Two qubits with XX coupling, and two modes with longitudinal and anisotropic coupling

With Pauli matrices X, Y, Z and untruncated oscillators a and b, in units of a's quantum,
H = 0.5(Z₁ + Z₂) − 0.25X₁X₂ + a†a + 0.5b†b + 0.5Z₂(a + a†) + [(0.3X₁ + 0.15iY₁ + 0.15X₂ + 0.075iY₂)b† + h.c.].
Bound the ground energy E from below, by sums of squares and by constraints on the ground state's moments.

Bounds are rounded outwards (lower ones down, upper ones up). Gaps and percentages come from the printed numbers, unless stated otherwise.

H is real and commutes with Z₁Z₂(−1)^(b†b). A Ritz state with up to 8 quanta gives E ≤ −1.45522769, which is S ≈ 0.424 below the uncoupled level at −1.031. Dropping the squares A†A with A = 0.5Z₂ + a and 0.5A†A with A = 0.6X₁ + 0.3iY₁ + 0.3X₂ + 0.15iY₂ + b leaves −0.53125 + 0.68Z₁ + 0.545Z₂ − 0.43X₁X₂ − 0.045Y₁Y₂, so E ≥ −1.8154, a gap of 0.85 S.

Any other squares A†A may be dropped too, if what remains acts on the qubits alone. Letting A combine a, a†, b, b† and qubit operators of the same symmetry gives −1.4952, closing 89% of that gap. Further terms in A, the best pair first, with the runners-up in brackets:
Z₁b and Z₁b†: −1.4767, 94% closed (in their place, the pair with Z₁Z₂b would reach about −1.4801 and that with X₁X₂b −1.4812).
X₂a and X₂a†: −1.4634, 98% closed (in their place, the pair with Z₁X₂a would reach about −1.4634 and that with iY₂a −1.4644).
iY₂a and iY₂a†: −1.4577, 99% closed (in their place, the pair with iZ₁Y₂a would reach about −1.4581 and that with Z₁Z₂a −1.4596).
X₁X₂b and X₁X₂b†: −1.4565, 99.6% closed (in their place, the pair with iY₁X₂b would reach about −1.4566 and that with Z₂b −1.4568).

Pruned and rounded, such a certificate is H = R + Σ Qᵢⱼvᵢ†vⱼ, with Q positive semidefinite and given by its lower triangle:
v = (Z₂, a),
Q = [0.253; 0.5, 1].
v = (X₁, iY₁, X₂, iY₂, iY₁Z₂, iZ₁Y₂, b, b†, Z₁b, Z₁b†),
Q = [0.281; −0.312, 0.4; 0.091, −0.074, 0.048; −0.013, −0.005, −0.015, 0.01; −0.15, 0.198, −0.032, −0.005, 0.102; 0.151, −0.202, 0.03, 0.007, −0.103, 0.107; 0.214, −0.137, 0.13, −0.051, −0.051, 0.045, 0.388; 0.082, −0.103, 0.02, 0.001, −0.051, 0.052, 0.038, 0.029; 0.091, −0.119, 0.019, 0.004, −0.062, 0.064, 0.032, 0.031, 0.043; −0.093, 0.123, −0.019, −0.003, 0.062, −0.063, −0.031, −0.032, −0.038, 0.04].
Expanding reproduces H's terms with oscillators, for example:
Z₂a: 0.5
X₁b: 0.214 + 0.082 − 0.119 + 0.123 = 0.3
iY₁b: −0.091 − 0.093 + 0.137 − 0.103 = −0.15
X₂b: 0.13 + 0.02 = 0.15
iY₂b: 0.051 + 0.001 − 0.064 − 0.063 = −0.075
a†a: 1
b†b: 0.388 + 0.029 + 0.043 + 0.04 = 0.5
X₁Z₂b: −0.062 + 0.062 = 0
iY₁Z₂b: 0.051 − 0.051 = 0
Z₁X₂b: 0.019 − 0.019 = 0
What remains is R = −1.27 − 0.074(Z₁ − Z₂) − 0.226X₁X₂ − 0.228Y₁Y₂ − 0.24Z₁Z₂, whose lowest eigenvalue gives E ≥ −1.512. This short version closes 84% of the first gap.

Allowing every A that is linear in the oscillators is the same as minimizing ⟨H⟩ over moments of degree 2 with all ⟨A†A⟩ ≥ 0, and gives −1.45551. An eigenstate also has ⟨[H, O]⟩ = 0, which that optimum violates. Of the most violated cases, these four gain most, with shares from unrounded bounds:
[H, X₁b] = −0.3 + 0.15Z₁ − 0.15X₁X₂ − 0.075iX₁Y₂ − 0.5X₁b + iY₁b − 0.3(Z₁b² − Z₁b†b) has the mean 0.0018. Imposed alone, it closes under 1% of what is left.
[H, Z₂a] = −0.5 − Z₂a + 0.5iX₁Y₂a + 0.15(X₂ab − X₂b†a) − 0.3i(Y₂ab + Y₂b†a) has the mean 0.0015. Imposed alone, it closes under 1% of what is left.
[H, X₁X₂a] = 0.5iX₁Y₂ − X₁X₂a + i(X₁Y₂a + Y₁X₂a) + i(X₁Y₂a² + X₁Y₂a†a) − 0.15(X₁Z₂ab − X₁Z₂b†a) − 0.3(Z₁X₂ab − Z₁X₂b†a) has the mean −0.0025. Imposed alone, it closes under 1% of what is left.
[H, iY₁b] = 0.15 − 0.3Z₁ − 0.15iY₁X₂ + 0.075Y₁Y₂ + X₁b − 0.5iY₁b + 0.5Z₁X₂b − 0.6(Z₁b² + Z₁b†b) has the mean 0.0013. Imposed alone, it closes under 1% of what is left.
A ground state has ⟨O†[H, O]⟩ ≥ 0 as well, since O cannot lower its energy. The cases that limit the fourth moments are
O = a²: ⟨Z₂a†²a + 2a†²a²⟩ ≤ 0.
O = ab: ⟨0.3X₁a†b†a + 0.15iY₁a†b†a + 0.15X₂a†b†a + 0.075iY₂a†b†a + 0.5Z₂a†b†b + 1.5a†b†ab⟩ ≤ 0.
O = b²: ⟨0.6X₁b†²b + 0.3iY₁b†²b + 0.3X₂b†²b + 0.15iY₂b†²b + b†²b²⟩ ≤ 0.

In the table O runs over the products whose commutator fits the degree, and ⟨Oᵢ†[H, Oⱼ]⟩ is a positive matrix.
constraints | moments | lower bound | gap/S | time
degree 2: squares | 65 | −1.45551 | 6.7e-4 | 10 ms
and [H, O] | 65 | −1.45540 | 4.1e-4 | 20 ms
and O†[H, O] | 65 | −1.45540 | 4.1e-4 | 40 ms
degree 4: squares alone | 291 | −1.45551 | 6.7e-4 | 0.2 s
and O†[H, O] for O = a², ab, b² | 291 | −1.455247 | 4.6e-5 | 0.1 s
and [H, O] | 291 | −1.4552356 | 1.9e-5 | 0.2 s
and O†[H, O] | 291 | −1.45522772 | 7.1e-8 | 0.5 s
Squares of degree 4 alone gain nothing, as their quartic terms cannot cancel. The solver's residuals are bounded with the ground state's ‖aᵏψ‖ ≤ 0.5ᵏ and ‖bᵏψ‖ ≤ 1.35ᵏ, which follow from taking those powers for O. Maximizing ⟨H⟩ under the last row's constraints gives E ≤ −1.4552276 with no trial state.

With ⟨H⟩ held below the Ritz bound, the sixth row encloses these moments of the equal mixture of ground states:
moment | first row's optimum (uncertified) | proved
⟨Z₁⟩ | −0.793 | [−0.7938, −0.7937]
⟨Z₂⟩ | −0.918 | [−0.9188, −0.9187]
⟨X₁X₂⟩ | 0.283 | [0.2827, 0.2829]
⟨Z₂a⟩ | −0.450 | [−0.4500, −0.4499]
⟨X₁b⟩ | −0.364 | [−0.3624, −0.3622]
⟨iY₁b⟩ | 0.230 | [0.2303, 0.2304]
⟨X₂b⟩ | −0.228 | [−0.2269, −0.2267]
⟨iY₂b⟩ | 0.113 | [0.1121, 0.1122]
⟨a²⟩ | 0.225 | [0.2249, 0.2250]